Sum-rule bounds on the frontier π polarizability of 3-nitroaniline

3-Nitroaniline, C₆H₆N₂O₂, has the SMILES Nc1cccc([N+](=O)[O-])c1, whose order numbers its heavy atoms. It is held planar, with these (y, z) in Å: N1 (1.57, 2.09), C2 (0.59, 1.13), C3 (−0.78, 1.48), C4 (−1.77, 0.50), C5 (−1.44, −0.86), C6 (−0.08, −1.19), N7 (0.30, −2.61), O8 (1.50, −2.88), O9 (−0.60, −3.45), C10 (0.93, −0.24), H on N1 (2.54, 1.85), H on N1 (1.33, 3.07). The other hydrogens lie on the outer bisectors, with C–H = 1.09 Å. Ĥ is the Coulomb Hamiltonian of 8 of its 12 valence π electrons (64 electrons in all are frozen) in 8 orbitals: π₃² π₄² π₅² π₆² of Hartree–Fock (RHF) in 6-31G, and the 4 virtual π combinations closest to the STO-3G space. Its rounded integrals define a finite-basis problem, not the continuum one. Energies are in Eh, with totals counted from E(RHF) = −488.983 Eh. The Fock levels are π₃ −0.475 (41% on N1), π₄ −0.439 (51% on O9), π₅ −0.376 (27% each on C3 and C4), π₆ −0.312 (25% each on C5 and N1), π₇ 0.092 (31% on N7), π₈ 0.212 (33% on C4), π₉ 0.230 (25% on C6) and π₁₀ 0.431 (18% on C2). Percentages are uncertified weights of orbitals on atoms and, below, of vectors in excitations i → a of the RHF determinant (only the largest are listed).

ψ is the lowest of 1764 ¹A′ states (in Cs). An excited state n, at ω above it, has strength s = |⟨n|Y|ψ⟩|², where Y sums the electrons' coordinates. Bound α_yy = 2Σs/ω, and likewise α_zz, in atomic units, from the sums m_k = Σsωᵏ, which are expectation values in ψ, and a sharp floor under ω. Bounds are rounded outwards. Widths are taken from the printed bounds; other table entries, intermediate steps and diagnostics use unrounded values.

Y takes ψ into 1763 excited ¹A′ states, as 25% π₆ → π₉, 24% π₅ → π₈ and 21% π₄ → π₇. The lowest (48% π₆ → π₇) has ω ≥ Δ = 0.235. Both ψ and Δ come from an untimed diagonalization, and are then verified. The sums are m₀ = 7.53682, m₁ = 3.24263, m₂ = 1.46519 and m₃ = 0.715771. Putting every ω at Δ gives Unsöld's α_yy ≤ 2m₀/Δ = 15.074/0.235 ≈ 64.2. The mean is a₁ = m₁/m₀ = 0.43024, so by convexity α_yy ≥ 15.074/0.43024 ≈ 35.0. With the variance b₁² = m₂/m₀ − a₁² ≈ 0.00930, the worst case is a 2×2 matrix with elements a₁, b₁ and a* that has one level at Δ. That needs a* = 0.235 + 0.00930/(0.43024 − 0.235) ≈ 0.2826, so α_yy ≤ 15.074/(0.43024 − 0.00930/0.2826) ≈ 38.0. From m₃ the true element is a₂ ≈ 0.7881, and 15.074/(0.43024 − 0.00930/0.7881) ≈ 36.02 is a lower bound again. In general the sums through m_2k fix k Lanczos steps, and α_yy = 2m₀/(a₁ − b₁²/(a₂ − b₂²/…)). As the derivatives of 1/ω alternate in sign, this is too low when cut off after a_k (Gauss), and too high when closed by the a* that puts a pole at Δ (Radau):
k | a_k | b_k | a* | α_yy ≥ | ≤ | width/middle
1 | 0.4302 | 0.09643 | 0.2826 | 35.0 | 38.0 | 8.2%
2 | 0.7881 | 0.3647 | 0.4981 | 36.02 | 36.56 | 1.5%
3 | 0.8322 | 0.4663 | 0.8860 | 36.28 | 36.44 | 0.44%
4 | 1.363 | 0.5470 | 0.8626 | 36.367 | 36.410 | 0.12%
5 | 1.485 | 0.6428 | 0.8991 | 36.387 | 36.400 | 0.036%
6 | 1.543 | 0.7149 | 1.029 | 36.3931 | 36.3973 | 0.012%

The 6 steps take 20 ms. At k = 2, Gauss puts the rounded strengths 7.086 at 0.406 and 0.451 at 0.812, and Radau 0.581 at 0.235, 6.830 at 0.435 and 0.126 at 1.046. The uncertified spectrum's main lines are 0.994 at 0.414 (29% π₅ → π₈), 1.28 at 0.424 (30% π₅ → π₉) and 2.44 at 0.428 (33% π₅ → π₉). Radau's pole at Δ gives 14% of its bound, and the real level 6.0% of α_yy. The upper side has 29% of the unrounded slack. The oscillator strengths sum to 2m₁ = 6.49, against 8 active electrons.

Z takes ψ into 1763 excited ¹A′ states, as 34% π₆ → π₈, 26% π₅ → π₇ and 10% π₅ → π₉. The lowest (48% π₆ → π₇) has ω ≥ Δ = 0.235. Here m₀ = 6.570, so α_zz ≤ 13.14/0.235 ≈ 56.0, and then:
k | a_k | b_k | a* | α_zz ≥ | ≤ | width/middle
1 | 0.3842 | 0.1105 | 0.3169 | 34.1 | 38.1 | 11%
2 | 0.8274 | 0.3476 | 0.4717 | 35.56 | 36.22 | 1.8%
3 | 0.9255 | 0.4491 | 0.6795 | 35.83 | 36.01 | 0.50%
4 | 1.413 | 0.5482 | 0.6448 | 35.895 | 35.937 | 0.12%

By each table's last row, the difference α_yy − α_zz lies in [0.4561, 0.5023], and its sign is settled at k = 3. At a frequency ν < 0.235, 2/ω becomes 1/(ω − ν) + 1/(ω + ν). At k = 6, the ν² coefficient of α_yy lies in [239.1, 240.3], and α_yy(ν) in:
ν | k = 1 | k = 2 | k = 6
0.07 | [35.9, 39.8] | [37.10, 37.87] | [37.613, 37.626]
0.14 | [39.1, 47.3] | [40.7, 42.9] | [42.017, 42.115]
0.21 | [45.9, 93.9] | [48.8, 65.7] | [54.6, 58.2]